He⁺ in a spherical cavity with a screening cloud and a Robin wall: Temple and Lehmann bounds

In atomic units, H = −½∇² − 2/r + 1 − (1/27)r² acts in the 3D continuum region r < 3, with ∂ψ/∂r = 0.25ψ at r = 3. The terms after the first two are the potential of a uniform cloud of charge −2 that fills the ball. Enclose E, the second level with ℓ = 1. Levels are counted within that sector.

Bounds, including intermediate ones, are rounded outwards (lower ones down, upper ones up). Gaps and percentages come from the printed numbers.

If E < ρ ≤ E₃, the third level, then (H − E)(H − ρ) ≥ 0. That gives Temple's E ≥ ⟨H⟩ − variance/(ρ − ⟨H⟩) whenever ⟨H⟩ < ρ. A polynomial with two nodes whose local energy Hψ/ψ is proved to exceed 3.76 shows that E₃ does too. Rounding down, take ρ = 3.7.

Put r = 3x and write the radial function as r f(x). On 0 < x < 1,
  Hf = [−x f″ − 4f′ − (12 − 18x + 6x³)f]/(18x).
The measure is x⁴ dx, and f needs f′(1) = −(1/4)f(1). The first three basis functions are
  f₁ = 5 − x,  Hf₁ = −(28/9)/x + 17/3 − x − (5/3)x² + (1/3)x³
  f₂ = 9x − 5x²,  Hf₂ = −2/x − 29/9 + (37/3)x − 5x² − 3x³ + (5/3)x⁴
  f₃ = 13x² − 9x³,  Hf₃ = −65/9 + (1/3)x + 19x² − 9x³ − (13/3)x⁴ + 3x⁵
i, j | ⟨fᵢ, fⱼ⟩ | ⟨fᵢ, Hfⱼ⟩ | ⟨Hfᵢ, Hfⱼ⟩
1, 1 | 73/21 | −173/3780 | 236/2673
1, 2 | 183/56 | 1/540 | 3323/24948
2, 2 | 781/252 | 547/6930 | 54185/243243
1, 3 | 85/28 | 377/10395 | 22871/147420
2, 3 | 209/72 | 1931/13860 | 131153/442260
3, 3 | 1357/495 | 20773/90090 | 223129/486486

The 2×2 secular equation 2377485ε² − 3028728ε − 90932 = 0 has roots −0.029347 and 1.3033 (rounded up), so E ≤ 1.3033. Lehmann's vector, which maximizes the Temple bound, is near
  f = 13f₁ − 14f₂ = 65 − 139x + 70x²,
  Hf = −(112/9)/x + 1069/9 − (557/3)x + (145/3)x² + (139/3)x³ − (70/3)x⁴,
with ⟨H⟩ = 97879/75130 ≈ 1.30280 and variance 0.16569. Subtracting 0.16569/2.3972 ≈ 0.06912 gives E ≥ 1.2336.
The 3×3 secular equation ε³ − 5.11047ε² + 4.69046ε + 0.154711 ≈ 0 has roots −0.031870, 1.2459 and 3.8966 (rounded up), so E ≤ 1.2459. Lehmann's vector is near
  f = 41f₁ − 57f₂ + 14f₃ = 205 − 554x + 467x² − 126x³,
  Hf = −(122/9)/x + 2834/9 − (2218/3)x + (1448/3)x² + (176/3)x³ − (467/3)x⁴ + 42x⁵,
with ⟨H⟩ = 909437/728884 ≈ 1.24771 and variance 0.007819. Subtracting 0.007819/2.452 ≈ 0.00319 gives E ≥ 1.24452.

More polynomials close the gap, which is given relative to Δ = E₃ − E ≈ 2.52:
functions | Ritz upper | Temple with Ritz's vector | Lehmann lower | gap/Δ | seconds
2 | 1.304 | 1.233 | 1.233 | 0.028 | 0.002
3 | 1.2459 | 1.2442 | 1.2445 | 5.6e-4 | 0.004
4 | 1.245286 | 1.245246 | 1.245270 | 6.3e-6 | 0.006
5 | 1.24527879 | 1.24527851 | 1.24527856 | 9.1e-8 | 0.005

At ρ = 3.7, raising the lower bound from 1.2445 to 1.24527856 closes 56% of the 3-function gap.

Local-energy bounds on the lowest level at four values of ℓ:
ℓ | lower | upper
0 | −1.0384 | −1.0383
1 | −0.0321 | −0.0320
2 | 0.3644 | 0.3645
3 | 0.8700 | 0.8701
So E lies above the lowest levels of ℓ = 0, 1, 2 and 3.